Casimir bounds for spins 3/2 and 2 on a trivalent cage of 2 triangles, 1 quadrilateral, 4 pentagons and 1 hexagon

Sites 1, 2, 3, 5, 6, 12 have spin s = 2; sites 4, 7…11 have spin s = 3/2. H = Σ J Sᵢ·Sⱼ over 18 bonds:
J = 4 on 4–10, 7–8, 8–9, 10–11
J = 3 on 3–4, 6–7, 8–11, 9–10
J = 2 on 1–2, 1–3, 5–6, 5–12
J = 1 on 1–7, 2–3, 2–9, 4–5, 6–12, 11–12
Bound E₀, the lowest of its 6.4×10⁷ energies, by splitting H into solvable pieces.

Bounds are rounded outwards (lower ones down, upper ones up). Gaps, the slack and its shares come from the printed numbers.

If H is a sum of pieces, E₀ is at least the sum of their lowest eigenvalues. S(A) sums the spins on the sites A, so S(A)² = Σ s(s+1) + 2Σ Sᵢ·Sⱼ. Two such spins of sizes a and b, coupled to c (written a ⊗ b → c), have S(A)·S(B) = [c(c+1) − a(a+1) − b(b+1)]/2. Images are under (1 5)(2 12)(3 6)(4 7)(8 10)(9 11).

Minimizing each bond, E₀ ≥ −4×2×2×(2 + 1) − 4×(3/2)×(2 + 1) − 2×2×(2 + 1) − 2×3×(3/2)×(2 + 1) − 4×4×(3/2)×(3/2 + 1) − 2×3×(3/2)×(3/2 + 1) = −187.5. That would need S₁·S(2,3,7) = −2×6 − 4.5 = −16.5, below its minimum −13.

A star is a site with some of its neighbours. A linear program shares the couplings among stars:
  0.5 S₂·S(1,3,9) ≥ −0.5×2×(11/2 + 1) = −6.5; likewise S₁₂·S(5,6,11)
  0.5 S₃·S(1,2,4) ≥ −0.5×2×(11/2 + 1) = −6.5; likewise S₆·S(5,7,12)
  2.5 S₈·S(7,9,11) ≥ −2.5×(3/2)×(9/2 + 1) = −20.625; likewise S₁₀·S(4,9,11)
  0.5 S₉·S(2,8,10) ≥ −0.5×(3/2)×(5 + 1) = −4.5; likewise S₁₁·S(8,10,12)
  1.5 S₁·S(2,3) ≥ −1.5×2×(4 + 1) = −15; likewise S₅·S(6,12)
  S₄·S(3,5) ≥ −(3/2)×(4 + 1) = −7.5; likewise S₇·S(1,6)
  1.5 S₄·S(3,10) ≥ −1.5×(3/2)×(7/2 + 1) = −10.125; likewise S₇·S(6,8)
  S₈·S₉ ≥ −(3/2)×(3/2 + 1) = −3.75; likewise S₁₀·S₁₁
Pairs in several pieces get their full J: 1.5 + 0.5 = 2 on 1–2, 1–3; 2×0.5 = 1 on 2–3, 2–9; 1.5 + 1 + 0.5 = 3 on 3–4; 2.5 + 1.5 = 4 on 4–10; 2.5 + 1 + 0.5 = 4 on 8–9; 2.5 + 0.5 = 3 on 8–11 (and pairs equivalent by symmetry). So E₀ ≥ −2×6.5 − 2×6.5 − 2×20.625 − 2×4.5 − 2×15 − 2×7.5 − 2×10.125 − 2×3.75 = −149. No weights do better: ⟨Sᵢ·Sⱼ⟩ = −5.75 on 1–2, 5–12; −4.25 on 1–3, 2–3, 5–6, 6–12; −3 on 1–7, 2–9, 4–5, 11–12; −4.5 on 3–4, 6–7; −2.25 on 4–10, 7–8, 8–11, 9–10; −3.75 on 8–9, 10–11 obeys all such inequalities at this energy. But it makes S(1,2,3)² = 18 + 2×(−5.75 − 2×4.25) = −10.5, below its minimum 0.

Adding triangles:
  S₁·S(2,3,7) ≥ −2×(11/2 + 1) = −13; likewise S₅·S(4,6,12)
  3 S₈·S(7,9,11) ≥ −3×(3/2)×(9/2 + 1) = −24.75; likewise S₁₀·S(4,9,11)
  0.5 S(1,2,3)² ≥ 0; likewise S(5,6,12)²
  S₄·S(3,10) ≥ −(3/2)×(7/2 + 1) = −6.75; likewise S₇·S(6,8)
  S₉·S(2,8) ≥ −(3/2)×(7/2 + 1) = −6.75; likewise S₁₁·S(10,12)
  2 S₃·S₄ ≥ −2×(3/2)×(2 + 1) = −9; likewise S₆·S₇
Pairs in several pieces get their full J: 2×1 = 2 on 1–2, 1–3; 2 + 1 = 3 on 3–4; 3 + 1 = 4 on 4–10, 8–9 (and pairs equivalent by symmetry). Subtract the squares' s(s+1) terms, 3×6 = 18. So E₀ ≥ −2×13 − 2×24.75 − 2×6.75 − 2×6.75 − 2×9 − 18 = −138.5. Bicliques such as S(8,10)·S(9,11) gain nothing.

S(A)², S(B)² and S(A)·S(B) commute, so mixed pieces are solvable too, bonded or not:
  S₄·S(3,5,10) ≥ −(3/2)×(11/2 + 1) = −9.75; likewise S₇·S(1,6,8)
  2 S₈·S(7,9,11) ≥ −2×(3/2)×(9/2 + 1) = −16.5; likewise S₁₀·S(4,9,11)
  S₉·S(2,8,10) ≥ −(3/2)×(5 + 1) = −9; likewise S₁₁·S(8,10,12)
  2 S₁·S(2,3) + 0.5 S(2,3)² is least at 2 ⊗ 4 → 2: 2×(−10) + 0.5×20 = −10 [2 images]
  S₄·S(3,10) ≥ −(3/2)×(7/2 + 1) = −6.75; likewise S₇·S(6,8)
  S₃·S₄ ≥ −(3/2)×(2 + 1) = −4.5; likewise S₆·S₇
  S₈·S₉ ≥ −(3/2)×(3/2 + 1) = −3.75; likewise S₁₀·S₁₁
Pairs in several pieces get their full J: 3×1 = 3 on 3–4; 2 + 2×1 = 4 on 4–10, 8–9; 2 + 1 = 3 on 8–11 (and pairs equivalent by symmetry). Subtract the squares' s(s+1) terms, 2×6 = 12. So E₀ ≥ −2×9.75 − 2×16.5 − 2×9 − 2×10 − 2×6.75 − 2×4.5 − 2×3.75 − 12 = −132.5.

Any state's mean energy bounds E₀ from above. A collinear state with 2, 3, 6, 8, 10, 12 down frustrates 1–7, 2–3, 4–5, 6–12 and gives −6×9 − 4×8 − 2×6.75 − 2×3 + 2×3 + 2×4 = −91.5. In a coupled state Sᵢ acts as gᵢS(A) (projection theorem), with g = 1 at first. Joining A to B adds the energy K times the product S(A)·S(B), where K = Σ J gᵢgⱼ over the bonds between them:
  Align S(2,3) to 4: g = 1/2, inner bonds 1×4 = 4.
  Align S(6,12) to 4: g = 1/2, inner bonds 1×4 = 4.
  Align S(9,11) to 3: g = 1/2.
  S₁ with S(2,3), 2 ⊗ 4 → 2: product (6 − 6 − 20)/2 = −10, K = 2×2×(1/2) = 2, energy −20; g scales by (6 − 10)/6 = −2/3 and 5/3.
  S₅ with S(6,12), 2 ⊗ 4 → 2: product (6 − 6 − 20)/2 = −10, K = 2×2×(1/2) = 2, energy −20; g scales by (6 − 10)/6 = −2/3 and 5/3.
  S(1,2,3) with S₁₀, 2 ⊗ 3/2 → 7/2: product (15.75 − 6 − 3.75)/2 = 3, K = 0, energy 0; g scales by (6 + 3)/15.75 = 4/7 and 3/7.
  S(1,2,3,10) with S₄, 7/2 ⊗ 3/2 → 2: product (6 − 15.75 − 3.75)/2 = −6.75, K = 3×(10/21) + 4×(3/7) = 22/7, energy −297/14; g scales by (15.75 − 6.75)/6 = 3/2 and −1/2.
  S(5,6,12) with S₈, 2 ⊗ 3/2 → 7/2: product (15.75 − 6 − 3.75)/2 = 3, K = 0, energy 0; g scales by (6 + 3)/15.75 = 4/7 and 3/7.
  S(5,6,8,12) with S₇, 7/2 ⊗ 3/2 → 2: product (6 − 15.75 − 3.75)/2 = −6.75, K = 3×(10/21) + 4×(3/7) = 22/7, energy −297/14; g scales by (15.75 − 6.75)/6 = 3/2 and −1/2.
  S(1,2,3,4,10) with S(5,6,7,8,12), 2 ⊗ 2 → 4: product (20 − 6 − 6)/2 = 4, K = 2×1×(−4/7)×(−1/2) = 4/7, energy 16/7; g scales by 1/2 and 1/2.
  S(1…8,10,12) with S(9,11), 4 ⊗ 3 → 1: product (2 − 20 − 12)/2 = −15, K = 2×1×(5/14)×(1/2) + 2×4×(9/28)×(1/2) + 2×3×(9/28)×(1/2) = 73/28, energy −1095/28.
So E₀ ≤ 2×4 − 2×20 − 2×297/14 + 16/7 − 1095/28 = −111.25, with S = 1.

method | certified E₀ | relative gap to −116.28
18 bonds | ≥ −187.50 | 61%
+ 48 stars | ≥ −149.00 | 28%
+ 2 triangles | ≥ −138.50 | 19%
+ 1 biclique | ≥ −138.50 | 19%
14 pieces as above | ≥ −132.50 | 14%
best mixed pieces found on pairs, ≤ 6 connected sites, stars or bicliques (0.4 s) | ≥ −127.16 | 9.4%
SDP, ⟨O†O⟩ ≥ 0 for O linear in the spins (36 moments, <0.1 s) | ≥ −149.56 | 29%
SDP, O quadratic (1167 moments, 1 s) | ≥ −117.66 | 1.2%
collinear | ≤ −91.50 | 21%
coupled | ≤ −111.25 | 4.3%
matrix-product state (80 multiplets kept, S = 1, 2 s) | ≤ −116.28 | 0

Uncertified ⟨Sᵢ·Sⱼ⟩, averaged over images, in the matrix-product state (coupled state in brackets): −5.04 (−5.00) on 1–2, −4.58 (−5.00) on 1–3, 0.29 (1.14) on 1–7, 3.42 (4.00) on 2–3, −2.66 (−2.68) on 2–9, −3.92 (−3.21) on 3–4, −2.43 (−2.89) on 4–10, −2.72 (−2.41) on 8–9, −2.53 (−2.41) on 8–11. The last split's slack, −116.28 + 132.5 = 16.22, divides among its pieces by how far their means in that state (from unrounded correlations) exceed their minima:
piece | mean | minimum | share with images
S₄·S(3,5,10) | −6.07 | −9.75 | 45%
2 S₈·S(7,9,11) | −15.36 | −16.5 | 14%
S₉·S(2,8,10) | −7.9 | −9 | 14%
S₈·S₉ | −2.72 | −3.75 | 13%
S₃·S₄ | −3.92 | −4.5 | 7%
S₄·S(3,10) | −6.35 | −6.75 | 5%
2 S₁·S(2,3) + 0.5 S(2,3)² | −9.81 | −10 | 2%